Certified bond orders and charges of a seven-site cluster with 11 bonds in the Hubbard model

The seven sites have one orbital each, and the 11 bonds are 1–2–3–4–5–6, 1–4, 1–6, 2–5, 2–7, 3–6 and 3–7. The Hamiltonian is H = −t Σ hᵢⱼ + U Σ nᵢ↑nᵢ↓, where hᵢⱼ = Σσ (c†ᵢσ cⱼσ + h.c.) hops along a bond. Here t = −1 and U = 4, so energies are in units of |t|.

Consider the lowest state of this finite lattice model with eight electrons and total spin S = Sᶻ = 0, or the equal mixture if there are several. We bound its expectation values of 11 local operators X, such as h₁₂, n₂, n₁↑n₁↓ and S₁·S₄. A bond's order is ⟨hᵢⱼ⟩/2.

Bounds are rounded outwards (lower ones down, upper ones up). Ratios and percentages come from the printed numbers.

The one-electron levels are −3, −1.236, 0 (three times), 1 and 3.236, so eight free electrons leave an open shell, with four in the three orbitals at 0. A Lanczos vector of spin 0 over 1225 determinants shows that the lowest singlet has ⟨H⟩ ≤ −1.7954, against −1.2000 for the best determinant found, a correlation energy of 0.5954. So that singlet's ⟨X⟩ lies between the least and greatest values over all moments that obey its ceiling on ⟨H⟩, make ⟨A†B⟩ a positive semidefinite matrix, and have ⟨A†Z⟩ = 0 for Z = Σnᵢ − 8 and the total Sᶻ and S⁺. They are also invariant under spin rotations and the eight permutations of the sites that preserve H. A and B run over 1, cᵢσ, nᵢ, nᵢ↑nᵢ↓, cᵢ↑cᵢ↓ and the spins Sᵢ and the families below, together with adjoints, spin-rotated images and i ↔ j.

level | added | moments | ⟨H⟩ ≥ | room under the ceiling | room/correlation energy | seconds for all X
1 | nᵢ↓cᵢ↑ on the 7 sites | 70 | −2.8998 | 1.1044 | 185% | 1.1
2 | Sᶻᵢcⱼ↑ + S⁻ᵢcⱼ↓ on the 11 bonds; Sᶻᵢcₖ↑ + S⁻ᵢcₖ↓ on the 10 pairs i, k two bonds apart | 255 | −1.9494 | 0.1540 | 26% | 4.1
3 | nᵢcⱼ↑ on the 11 bonds; c†ⱼ↓cᵢ↑cᵢ↓ on the 11 bonds; c†c and cc on all 21 pairs (the D, Q and G conditions) | 604 | −1.8664 | 0.0710 | 12% | 19
4 | stationarity conditions, ⟨[H, A†B]⟩ = 0, true of any eigenstate, for A and B of the form cᵢ↑ or nᵢ↓cᵢ↑ | 604 | −1.8622 | 0.0668 | 11% | 20

Each end of each interval on ⟨X⟩ has its own verified certificate.

X | level 1 | level 2 | level 3 | level 4 | symmetry-averaged trial state
h₁₂ | [−1.13, 0.00] | [−0.69, −0.20] | [−0.558, −0.226] | [−0.528, −0.258] | −0.298
h₁₄ | [−1.00, −0.12] | [−0.83, −0.44] | [−0.792, −0.523] | [−0.739, −0.576] | −0.709
h₂₃ | [−1.69, 0.70] | [−1.32, −0.29] | [−1.270, −0.579] | [−1.194, −0.642] | −1.147
h₂₇ | [−1.42, −0.24] | [−1.28, −0.82] | [−1.223, −0.921] | [−1.155, −1.002] | −1.126
h₁₂ − h₂₃ | [−1.56, 1.56] | [−0.32, 1.07] | [0.056, 1.007] | [0.125, 0.932] | 0.849
n₁ | [0.94, 1.31] | [1.011, 1.193] | [1.017, 1.138] | [1.027, 1.129] | 1.033
n₂ | [0.83, 1.57] | [1.04, 1.40] | [1.141, 1.376] | [1.172, 1.333] | 1.319
n₁↑n₁↓ | [0.01, 0.34] | [0.064, 0.233] | [0.071, 0.180] | [0.086, 0.172] | 0.092
n₂↑n₂↓ | [0.00, 0.58] | [0.14, 0.44] | [0.212, 0.418] | [0.240, 0.383] | 0.370
S₁·S₂ | [−0.68, 0.68] | [−0.24, 0.06] | [−0.182, 0.022] | [−0.174, 0.018] | −0.055
S₁·S₄ | [−0.73, 0.41] | [−0.43, −0.06] | [−0.410, −0.204] | [−0.395, −0.213] | −0.386

Level 3 proves that ⟨h₁₂⟩ > ⟨h₂₃⟩. Subtracting level 4's intervals of h₁₂ and h₂₃ would give [0.114, 0.936], about the same as bounding the difference itself. Stationarity narrows the intervals by 6% for S₁·S₂ up to 49% for h₂₇.

A worse trial state raises the ceiling. At level 3 the interval for h₂₃ then grows like this:

ceiling raised by | room | interval | width/√room
0 | 0.0710 | [−1.270, −0.579] | 2.6
0.07 | 0.1410 | [−1.349, −0.409] | 2.5
0.2 | 0.2710 | [−1.441, −0.197] | 2.4
1 | 1.0710 | [−1.721, 0.551] | 2.2

From the first row to the third, the width goes as the room to the power 0.44.